Which excitation classes a density-matrix bound needs: xenon trioxide (XeO₃), (6e, 6o)

The model geometry is C3v, with these bond lengths in Å: each Xe–O 1.75. Angle: O1–Xe–O2 107°. H is the Coulomb Hamiltonian of 6 electrons in the 6 natural orbitals of a ¹A′ CASSCF/def2-SVP (core potential on Xe) solution, with 22 inner orbitals (14 a′, 8 a″) kept full. This finite model is defined by its integrals in double precision, and its lower bounds say nothing about the continuum.

Orbitals (Cs labels; main atomic weights):
1 (a′): π*(Xe–O); O 2p 56%, Xe 5p 38%
2 (a′): σ(Xe–O1); O1 2p 43%, O2/O3 2p 29%
3 (a″): σ(Xe–O2, Xe–O3); O2/O3 2p 67%, Xe 5p 23%
4 (a′): σ*(Xe–O); O 2p 54%, Xe 5p 23%
5 (a′): σ*(Xe–O1); Xe 5p 44%, O1 2p 23%
6 (a″): σ*(Xe–O2, Xe–O3); Xe 5p 44%, O2/O3 2p 37%

The determinant Φ with occupations |222000⟩ lies at −552.1775 hartree. E is H's lowest singlet eigenvalue, in millihartree (mEh) from there, and −E will be called the correlation energy. If operators are sorted by whether each index is filled or empty in Φ, which classes tighten the lower bound?

Energy bounds are rounded outwards (lower ones down, upper ones up). The gaps and percentages that follow come from the printed numbers.

⟨H⟩ is linear in the one- and two-electron density matrices (the moments), so its minimum under conditions that every state obeys is a lower bound, here certified in interval arithmetic. The minimizing moments are called the optimum. With annihilators a, occupations n = a†a and their total N, ⟨B†B⟩ ≥ 0 for any linear combination B of monomials aa (D), a†a† (Q) or a†a (G). For aaa (T1) or a†aa (T2), the three-electron terms cancel in ⟨B†B + BB†⟩ ≥ 0. The moments are spin-invariant, and obey the sum rules ⟨X(N − 6)⟩ = ⟨XS_z⟩ = 0 for X = 1 or a†a.

Full CI (95 ¹A′ functions) gives a state Ψ with the leading weights |222000⟩ 0.937, |121101⟩ 0.0087, |112110⟩ 0.0087, |211101⟩ 0.0057, |202020⟩ 0.0047, |220002⟩ 0.0047 and occupations 1.963, 1.954, 1.954, 0.053, 0.038, 0.038. Ψ proves E ≤ −72.4033 and is numerically exact, so a lower bound's gap to that is its own slack. DQG gives E ≥ −73.668 in 0.2 s, a gap of 1.2647 mEh, or 1.7% of the correlation energy.

Write o for an annihilator on the filled orbitals 1, 2 and 3, and v for one on the empty 4, 5 and 6. The column Φ has ⟨B†B⟩, or ⟨B†B + BB†⟩, in Φ for a monomial B on distinct spin orbitals. Moments are uncertified. Barring one class of monomials from the B of DQG gives:
class | monomials | Φ | E ≥ without it | factor on the gap
oo (D) | C(6,2) = 15 | 1 | −75.23 | ×2.24
ov (D) | 6×6 = 36 | 0 | −74.63 | ×1.76
vv (D) | C(6,2) = 15 | 0 | −75.54 | ×2.48
o†o† (Q) | C(6,2) = 15 | 0 | −74.181 | ×1.41
o†v† (Q) | 6×6 = 36 | 0 | −73.803 | ×1.11
v†v† (Q) | C(6,2) = 15 | 1 | −74.117 | ×1.36
o†o (G) | 6×6 = 36 | 0 | −74.96 | ×2.02
o†v (G) | 6×6 = 36 | 0 | −117.0 | ×35.3
v†o (G) | 6×6 = 36 | 1 | −117.0 | ×35.3
v†v (G) | 6×6 = 36 | 0 | −76.36 | ×3.13

Without vv, the optimum violates D, for example on orbitals 1 [π*(Xe–O)], 5 [σ*(Xe–O1)] and 6 [σ*(Xe–O2, Xe–O3)]. Take B₁ = a₁↓a₁↑, B₂ = a₅↓a₅↑ and B₃ = a₆↓a₆↑.
rounded mean of | Ψ | optimum
B₁†B₁ = n₁↑n₁↓ | 0.969 | 0.978
B₂†B₂ = n₅↑n₅↓ | 0.009 | 0.007
B₃†B₃ = n₆↑n₆↓ | 0.009 | 0.007
B₁†B₂ = a†₁↑a†₁↓a₅↓a₅↑ | −0.040 | −0.069
B₁†B₃ = a†₁↑a†₁↓a₆↓a₆↑ | −0.040 | −0.069
B₂†B₃ = a†₅↑a†₅↓a₆↓a₆↑ | 0.003 | −0.008
For B = B₁ + 5B₂ + 5B₃, the last column gives ⟨B†B⟩ = 0.978 + 25×0.007 + 25×0.007 − 10×0.069 − 10×0.069 − 50×0.008 = −0.452, against 0.769 in Ψ.

Without o†o†, the optimum violates Q, for example on orbital 1 [π*(Xe–O)]. For B = a†₁↑a†₁↓, B†B = (1−n₁↑)(1−n₁↓) = 1 − n₁↑ − n₁↓ + n₁↑n₁↓ has the mean 0.006 in Ψ, but −0.003 in that optimum.

Without o†v, the optimum violates G, for example on orbitals 1 [π*(Xe–O)], 2 [σ(Xe–O1)], 3 [σ(Xe–O2, Xe–O3)], 4 [σ*(Xe–O)], 5 [σ*(Xe–O1)] and 6 [σ*(Xe–O2, Xe–O3)]. Take B₁ = a†₆↑a₃↑, B₂ = a†₄↑a₁↑ and B₃ = a†₂↑a₅↑.
rounded mean of | Ψ | optimum
B₁†B₁ = n₃↑(1−n₆↑) = n₃↑ − n₃↑n₆↑ | 0.968 | 0.966
B₂†B₂ = n₁↑(1−n₄↑) = n₁↑ − n₁↑n₄↑ | 0.962 | 0.966
B₃†B₃ = (1−n₂↑)n₅↑ = n₅↑ − n₂↑n₅↑ | 0.010 | 0.034
B₁†B₂ = a†₃↑a₆↑a†₄↑a₁↑ = −a†₃↑a†₄↑a₆↑a₁↑ | 0.006 | 0.000
B₁†B₃ = a†₃↑a₆↑a†₂↑a₅↑ = a†₂↑a†₃↑a₆↑a₅↑ | −0.008 | −0.181
B₂†B₃ = a†₁↑a₄↑a†₂↑a₅↑ = a†₁↑a†₂↑a₅↑a₄↑ | −0.008 | −0.181
For B = B₁ + B₂ + 4B₃, the last column gives ⟨B†B⟩ = 0.966 + 0.966 + 16×0.034 + 2×0.000 − 8×0.181 − 8×0.181 = −0.420, against 1.974 in Ψ.

Now add one three-index class to DQG. An eigenvalue is the least value of a condition's mean square over B with coefficients of norm 1, here at the DQG optimum (– if above −10⁻⁵).
class | monomials | Φ | eigenvalue | E ≥ | gap closed
ooo (T1) | C(6,3) = 20 | 1 | – | −73.668 | 0%
oov (T1) | C(6,2)×6 = 90 | 0 | −0.0034 | −72.912 | 60%
ovv (T1) | 6×C(6,2) = 90 | 0 | −0.0035 | −72.877 | 63%
vvv (T1) | C(6,3) = 20 | 1 | – | −73.668 | 0%
o†oo (T2) | 6×C(6,2) = 90 | 0 | −0.00089 | −73.645 | 1.8%
o†ov (T2) | 6×6×6 = 216 | 0 | −0.0036 | −72.851 | 65%
o†vv (T2) | 6×C(6,2) = 90 | 1 | – | −73.668 | 0%
v†oo (T2) | 6×C(6,2) = 90 | 1 | – | −73.668 | 0%
v†ov (T2) | 6×6×6 = 216 | 0 | −0.0043 | −72.993 | 53%
v†vv (T2) | 6×C(6,2) = 90 | 0 | −0.0018 | −73.643 | 2.0%

Within o†ov, the DQG optimum violates T2, for example on orbitals 1 [π*(Xe–O)], 2 [σ(Xe–O1)], 3 [σ(Xe–O2, Xe–O3)], 4 [σ*(Xe–O)] and 6 [σ*(Xe–O2, Xe–O3)]. Take B₁ = a†₂↓a₄↓a₃↑, B₂ = a†₁↓a₄↓a₃↑ and B₃ = a†₃↓a₆↓a₃↑ (braces are anticommutators).
rounded mean of | Ψ | DQG
{B₁†, B₁} = (1−n₂↓)n₃↑n₄↓ + n₂↓(1−n₃↑)(1−n₄↓) = n₂↓ − n₂↓n₃↑ − n₂↓n₄↓ + n₃↑n₄↓ | 0.0194 | 0.0172
{B₂†, B₂} = (1−n₁↓)n₃↑n₄↓ + n₁↓(1−n₃↑)(1−n₄↓) | 0.0142 | 0.0147
{B₃†, B₃} = n₃↑(1−n₃↓)n₆↓ + (1−n₃↑)n₃↓(1−n₆↓) | 0.0091 | 0.0040
{B₁†, B₂} = −[n₃↑n₄↓ − (1−n₃↑)(1−n₄↓)]a†₁↓a₂↓ = (1 − n₃↑ − n₄↓)a†₁↓a₂↓ | −0.0048 | −0.0035
{B₁†, B₃} = −[n₃↑ + (1−n₃↑)]a†₃↓a†₄↓a₆↓a₂↓ = −a†₃↓a†₄↓a₆↓a₂↓ | 0.0058 | 0.0055
{B₂†, B₃} = −[n₃↑ + (1−n₃↑)]a†₃↓a†₄↓a₆↓a₁↓ = −a†₃↓a†₄↓a₆↓a₁↓ | 0.0061 | 0.0066
For B = B₁ + B₂ − 2B₃, the last column gives ⟨B†B + BB†⟩ = 0.0172 + 0.0147 + 4×0.0040 − 2×0.0035 − 4×0.0055 − 4×0.0066 = −0.0075, against 0.0128 in Ψ. Alone, this 3×3 block gives E ≥ −73.655, closing 1.0% of the gap.

Two classes in the same B also bring their cross terms. The best six of the 21 pairs within T1 or T2:
pair | their separate shares | E ≥ | gap closed
o†ov with v†ov | 65% and 53% | −72.687 | 78%
oov with ovv | 60% and 63% | −72.711 | 76%
o†ov with v†vv | 65% and 2.0% | −72.713 | 76%
o†oo with v†ov | 1.8% and 53% | −72.743 | 73%
o†ov with v†oo | 65% and 0% | −72.760 | 72%
ovv with ooo | 63% and 0% | −72.762 | 72%

Across o†ov and v†vv, the DQG optimum violates T2, for example on orbitals 2 [σ(Xe–O1)], 4 [σ*(Xe–O)] and 5 [σ*(Xe–O1)]. Take B₁ = a†₂↓a₄↑a₂↑ and B₂ = a†₅↓a₅↑a₄↑.
rounded mean of | Ψ | DQG
{B₁†, B₁} = n₂↑(1−n₂↓)n₄↑ + (1−n₂↑)n₂↓(1−n₄↑) = n₂↓ − n₂↑n₂↓ + n₂↑n₄↑ − n₂↓n₄↑ | 0.0093 | 0.0050
{B₂†, B₂} = n₄↑n₅↑(1−n₅↓) + (1−n₄↑)(1−n₅↑)n₅↓ | 0.0029 | 0.0003
{B₁†, B₂} = −[n₄↑ + (1−n₄↑)]a†₂↑a†₅↓a₅↑a₂↓ = −a†₂↑a†₅↓a₅↑a₂↓ | −0.0009 | −0.0022
In the last column the cross term's size exceeds the Cauchy–Schwarz limit √(0.0050×0.0003) = 0.0012. For B = B₁ + 2B₂, ⟨B†B + BB†⟩ = 0.0050 + 4×0.0003 − 4×0.0022 = −0.0026, against 0.0173 in Ψ. Alone, this 2×2 block gains next to nothing.

Across o†oo and v†ov, the DQG optimum violates T2, for example on orbitals 1 [π*(Xe–O)], 2 [σ(Xe–O1)], 3 [σ(Xe–O2, Xe–O3)], 5 [σ*(Xe–O1)] and 6 [σ*(Xe–O2, Xe–O3)]. Take B₁ = a†₅↓a₆↑a₂↑, B₂ = a†₁↓a₃↑a₁↑ and B₃ = a†₂↓a₃↑a₂↑, with {B₁†, B₂} = 0.
rounded mean of | Ψ | DQG
{B₁†, B₁} = n₂↑(1−n₅↓)n₆↑ + (1−n₂↑)n₅↓(1−n₆↑) = n₅↓ − n₂↑n₅↓ + n₂↑n₆↑ − n₅↓n₆↑ | 0.02272 | 0.01963
{B₂†, B₂} = n₁↑(1−n₁↓)n₃↑ + (1−n₁↑)n₁↓(1−n₃↑) | 0.00620 | 0.00386
{B₃†, B₃} = n₂↑(1−n₂↓)n₃↑ + (1−n₂↑)n₂↓(1−n₃↑) | 0.00621 | 0.00348
{B₁†, B₃} = [n₂↑ + (1−n₂↑)]a†₂↓a†₆↑a₅↓a₃↑ = a†₂↓a†₆↑a₅↓a₃↑ | −0.00177 | −0.00413
{B₂†, B₃} = [n₃↑ + (1−n₃↑)]a†₁↑a†₂↓a₂↑a₁↓ = a†₁↑a†₂↓a₂↑a₁↓ | −0.00595 | −0.00359
For B = B₁ + 3B₂ + 4B₃, the last column gives ⟨B†B + BB†⟩ = 0.01963 + 9×0.00386 + 16×0.00348 − 8×0.00413 − 24×0.00359 = −0.00915, against 0.02092 in Ψ. Alone, this 3×3 block gives E ≥ −73.655, closing 1.0% of the gap.

From the best pair, classes are added according to the eigenvalue that they expose at the last optimum.
added | eigenvalue | spin-adapted operators | E ≥ | gap over −E | DQG gap closed | seconds
o†ov, v†ov | −0.0043 | 162 | −72.687 | 0.39% | 78% | 0.4
o†vv | −0.00027 | 198 | −72.5582 | 0.21% | 88% | 0.5
o†oo | −0.00023 | 234 | −72.4612 | 0.080% | 95% | 0.6
v†vv | −0.00005 | 270 | −72.4319 | 0.040% | 98% | 0.8
v†oo | −0.00002 | 306 | −72.4083 | 0.0069% | 99.6% | 1
ooo, oov, ovv, vvv | not calculated | 396 | −72.4081 | 0.0066% | 99.6% | 1.1

With 41% of the operators, o†ov and v†ov bring 78% of what all of T1 and T2 bring.